Sharing out the kinetic energy in H₇⁶⁺ as a pentagonal bipyramid

Nuclei 1–5 (charge 1) are at height z = 0, 1.7 from the z axis, at azimuths 0°, 72°, …, 288°; nucleus 6 (charge 1) is at (0,0,1.2); nucleus 7 (charge 1) is at (0,0,−1.2). They are held fixed. An electron in ℝ³, at distances r₁, …, r₇ from them, has H = −½Δ − 1/r₁ − … − 1/r₇ in atomic units. How well do fragments of fewer than 7 nuclei bound its ground energy E from below?

Bounds are rounded outwards (lower ones down, upper ones up). Gaps, and the percentages of them closed, come from the printed bounds.

The point group D₅h makes the sites within {1–5} and {6,7} equivalent. The distances are
site | to 1 | to 2 | to 3 | to 4 | to 5 | to 6 | to 7
1 | 0 | 1.998 | 3.23 | 3.23 | 1.998 | 2.08 | 2.08
6 | 2.08 | 2.08 | 2.08 | 2.08 | 2.08 | 0 | 2.4

If H is an average of Hamiltonians with charges on fewer sites, E is at least the average of their ground energies, since H's ground state is a trial state for each of these fragments. If each fragment's weight is shared among its images under D₅h, it's enough to match the total charges 5 on {1–5} and 2 on {6,7}. Single atoms do best with charge 7 each and the weights 5/7 and 2/7, which gives E ≥ −24.5. For more sites, a search with linear programs picks weights, and charges in steps of 0.5. Pairs are certified in spheroidal coordinates, larger fragments by Birman–Schwinger.

With nearest-neighbour pairs:
−½Δ − 3.5/r₁ − 3.5/r₂ (sites 1.998 apart) ≥ −7.95, weight 3/7
−½Δ − 3.5/r₁ − 3.5/r₆ (sites 2.08 apart) ≥ −7.87, weight 4/7
The charges add up: (3/7)(7) + (4/7)(3.5) = 5 on {1–5}; (4/7)(3.5) = 2 on {6,7}. So E ≥ −(3/7)(7.95) − (4/7)(7.87) ≥ −7.91.

With all pairs:
−½Δ − 3.5/r₁ − 3.5/r₃ (sites 3.23 apart) ≥ −7.22, weight 5/7
−½Δ − 3.5/r₆ − 3.5/r₇ (sites 2.4 apart) ≥ −7.61, weight 2/7
The charges add up: (5/7)(7) = 5 on {1–5}; (2/7)(7) = 2 on {6,7}. So E ≥ −(5/7)(7.22) − (2/7)(7.61) ≥ −7.34.

With triples:
−½Δ − 2/r₁ − 2/r₂ − 2/r₄ (sites 1.998, 3.23, 3.23 apart) ≥ −3.83, weight 1/3
−½Δ − 2.5/r₁ − 2.5/r₂ − 2.5/r₄ ≥ −5.34, weight 4/15
−½Δ − 2.5/r₁ − 2.5/r₆ − 2.5/r₇ (sites 2.08, 2.08, 2.4 apart) ≥ −5.72, weight 2/5
The charges add up: (1/3)(6) + (4/15)(7.5) + (2/5)(2.5) = 5 on {1–5}; (2/5)(5) = 2 on {6,7}. So E ≥ −(1/3)(3.83) − (4/15)(5.34) − (2/5)(5.72) ≥ −4.99.

With quadruples:
−½Δ − 1.5/r₁ − 1.5/r₂ − 1.5/r₃ − 1.5/r₄ (sites 1.998, 3.23, 3.23, 1.998, 3.23, 1.998 apart) ≥ −3.36, weight 1/2
−½Δ − 2/r₁ − 2/r₃ − 2/r₆ − 2/r₇ (sites 3.23, 2.08, 2.08, 2.08, 2.08, 2.4 apart) ≥ −5.13, weight 1/2
The charges add up: (1/2)(6) + (1/2)(4) = 5 on {1–5}; (1/2)(4) = 2 on {6,7}. So E ≥ −(1/2)(3.36) − (1/2)(5.13) ≥ −4.25.

All 7 nuclei together, with 20 Sturmian shells each, give −3.75749 ≤ E ≤ −3.75653 in 2.6 s. Gaps are measured from −3.75653.
fragments | site sets tried | lower | gap/(−E) | previous gap closed | added time
atoms | 2 | −24.5 | 552% | – | –
nearest-neighbour pairs | 2 | −7.91 | 111% | 80% | 0.1 s
all pairs | 4 | −7.34 | 95% | 14% | 0.2 s
triples | 5 | −4.99 | 33% | 66% | 8.3 s
quadruples | 5 | −4.25 | 13% | 60% | 16 s

By weight, the chosen pairs are 2.99 apart, against 2.35 over all 21 pairs. Searching again without one pair and its equivalents takes −7.34 to −7.86 for {1,3} and −7.60 for {6,7}. The pair bound lets each fragment choose its own state, with these uncertified moments:
state | ⟨−½Δ⟩ | ⟨1/r⟩ at 1–5 | ⟨1/r⟩ at 6,7
{1,3}, charges 3.5, 3.5 | 6.11 | 1.90 | –
{6,7}, charges 3.5, 3.5 | 6.00 | – | 1.94
all 7 | 0.64 | 0.583 | 0.742
On average they pay 6.08 of kinetic energy for 13.4 of attraction, where the real state pays 0.64 for 4.4.

The nuclei repel by at least 9.270, so the −7.91 from nearest-neighbour pairs, unlike the atoms' bound, puts this geometry above −0.5, the energy of hydrogen and 6 distant bare nuclei.